Ising chain, with J₁, J₃, K, L and h

An infinite chain has spins σ = ±1. The energy is the sum over i of w = J₁σᵢ₋₁σᵢ + J₃σᵢ₋₃σᵢ + Kσᵢ₋₃σᵢ₋₁σᵢ + Lσᵢ₋₄σᵢ₋₂σᵢ − hσᵢ. Bound the least energy per site, E₀, over all sequences, for (J₁, J₃, K, L, h) = (3, 4, 2, 2, 16) and (−2, 1, 2, −1, 1).

A sequence is a walk v → v′ on 16 states, the last four symbols, and w(x) is the cost of appending x. For any function u, u(v′) − u(v) telescopes, so E₀ ≥ min [w + u(v′) − u(v)] over all steps. Any cycle's mean cost is an upper bound, and the best u reaches the minimum mean cycle.

For (3, 4, 2, 2, 16), no step is cheaper than appending + to +−−−, so E₀ ≥ −3 − 4 + 2 − 2 − 16 = −23. Howard's policy iteration chooses one step p from each state, at first the cheapest. It keeps the best cycle, reroutes the states that miss it, and solves u(v) = w − (cycle mean) + u(v′) along p. The next round takes the steps of least w + u(v′). The table gives each round's p, after rerouting, and its u.

v | w(+) | w(−) | p₁ | u₁ | p₂ | u₂ | p₃ | u₃ | p₄ | u₄
++++ | −5 | 5 | + | 0 | − | 13 | − | 0 | − | 0
+++− | −15 | 15 | + | −30 | + | 0 | + | −14 | + | −14
++−+ | −9 | 9 | + | −20 | + | 7 | + | −8 | + | −8
++−− | −19 | 19 | + | −50 | + | −20 | + | −34 | + | −34
+−++ | −17 | 17 | + | −16 | + | 8 | + | −8 | + | −8
+−+− | −19 | 19 | + | −30 | − | 11 | − | −2 | + | −14
+−−+ | −21 | 21 | + | −36 | + | −9 | + | −24 | + | −24
+−−− | −23 | 23 | + | −50 | + | −20 | + | −34 | + | −34
−+++ | −9 | 9 | + | −4 | − | 17 | + | 0 | + | 0
−++− | −19 | 19 | + | −34 | + | −4 | + | −18 | + | −18
−+−+ | −5 | 5 | + | −16 | − | 24 | + | −4 | + | −4
−+−− | −15 | 15 | + | −46 | + | −16 | + | −30 | + | −30
−−++ | −21 | 21 | + | −20 | + | 4 | + | −12 | + | −12
−−+− | −23 | 23 | + | −34 | + | 9 | + | −18 | + | −18
−−−+ | −17 | 17 | + | −32 | + | −5 | + | −20 | + | −20
−−−− | −19 | 19 | + | −46 | + | −16 | + | −30 | + | −30

Gaps are relative to the full range of the energy per site, from the minimum to the maximum mean cycle, 28.
Round 1: repeating (+) gives E₀ ≤ −5. The worst step, ++++ → +++−, gives E₀ ≥ 5 − 30 = −25, a gap of 71%.
Round 2: repeating (+++−) gives E₀ ≤ −8. The worst step, −+−+ → +−++, gives E₀ ≥ −5 + 8 − 24 = −21, a gap of 46%.
Round 3: repeating (−++++) gives E₀ ≤ −9. The worst step, +−+− → −+−+, gives E₀ ≥ −19 − 4 + 2 = −21, a gap of 43%.
Round 4: repeating (−++++) gives E₀ ≤ −9. Take u = u₄. Then no excess Δ = w + u(v′) − u(v) + 9 is negative:

v | u | Δ(+) | Δ(−)
++++ | 0 | 4 | 0
+++− | −14 | 0 | 4
++−+ | −8 | 0 | 12
++−− | −34 | 0 | 28
+−++ | −8 | 0 | 16
+−+− | −14 | 0 | 12
+−−+ | −24 | 0 | 36
+−−− | −34 | 0 | 36
−+++ | 0 | 0 | 4
−++− | −18 | 0 | 12
−+−+ | −4 | 0 | 4
−+−− | −30 | 0 | 20
−−++ | −12 | 0 | 24
−−+− | −18 | 0 | 20
−−−+ | −20 | 0 | 28
−−−− | −30 | 0 | 28

Δ vanishes along +++− → ++−+ → +−++ → −+++ → ++++ → +++−, which repeats (++++−), so E₀ = (J₁ + J₃ − K − L − 3h)/5 = −9. No other cycle ties. A cheapest fault, …(++++−) +++− (++++−)…, pays 4 on −+++ → +++−. Now vary K alone. As E₀ is concave, certificates at the crossings and limits (not shown) prove the whole table.

a ground state | E₀ | range
(+) | K − 7 | K ≤ −4/3
(++++−) | (−43 − K)/5 | −4/3 ≤ K ≤ 16/3
(+++−) | (−14 − K)/2 | 16/3 ≤ K ≤ 8
(+++−+−−) | −3 − K | K ≥ 8

For (−2, 1, 2, −1, 1), no step is cheaper than appending + to +−++, so E₀ ≥ −2 − 1 − 2 − 1 − 1 = −7.

v | w(+) | w(−) | p₁ | u₁
++++ | −1 | 1 | − | 22/7
+++− | −1 | 1 | + | 0
++−+ | 1 | −1 | − | −8/7
++−− | 1 | −1 | − | −22/7
+−++ | −7 | 7 | + | −26/7
+−+− | 1 | −1 | − | −16/7
+−−+ | −5 | 5 | + | −32/7
+−−− | 3 | −3 | − | −30/7
−+++ | 1 | −1 | − | 8/7
−++− | 1 | −1 | − | −2
−+−+ | −1 | 1 | + | −18/7
−+−− | −1 | 1 | + | −24/7
−−++ | −5 | 5 | + | −12/7
−−+− | 3 | −3 | − | −30/7
−−−+ | −7 | 7 | + | −46/7
−−−− | 1 | −1 | + | −24/7

Round 1: repeating (+−−+++−) gives E₀ ≤ −15/7. Take u = u₁. Then no excess Δ = w + u(v′) − u(v) + 15/7 is negative:

v | u | Δ(+) | Δ(−)
++++ | 22/7 | 8/7 | 0
+++− | 0 | 0 | 0
++−+ | −8/7 | 4/7 | 0
++−− | −22/7 | 12/7 | 0
+−++ | −26/7 | 0 | 76/7
+−+− | −16/7 | 20/7 | 0
+−−+ | −32/7 | 0 | 52/7
+−−− | −30/7 | 20/7 | 0
−+++ | 8/7 | 36/7 | 0
−++− | −2 | 4 | 0
−+−+ | −18/7 | 0 | 24/7
−+−− | −24/7 | 0 | 16/7
−−++ | −12/7 | 0 | 48/7
−−+− | −30/7 | 48/7 | 0
−−−+ | −46/7 | 0 | 80/7
−−−− | −24/7 | 0 | 8/7

Δ vanishes along −+−− → +−−+ → −−++ → −+++ → +++− → ++−+ → +−+− → −+−−, which repeats (+++−+−−), so E₀ = (L − J₁ − J₃ − 7K − h)/7 = −15/7. Other cycles, such as (+++−−−−), have no excess either. In all, 12 steps on 11 states lie on such cycles. The largest eigenvalue of their adjacency matrix is the root 1.1041 of x⁷ − 2, whose logarithm, 0.099, is the residual entropy per site. Now vary L alone.

a ground state | E₀ | range
(+++−+−) | (3L − 2)/3 | L ≤ −11/6
(+++−−−−) | (3L − 12)/7 | −11/6 ≤ L ≤ −1
(+++−+−−) | (L − 14)/7 | −1 ≤ L ≤ −7/13
(+++−−) | (−12 − 3L)/5 | −7/13 ≤ L ≤ 1
(−) | −2 − L | L ≥ 1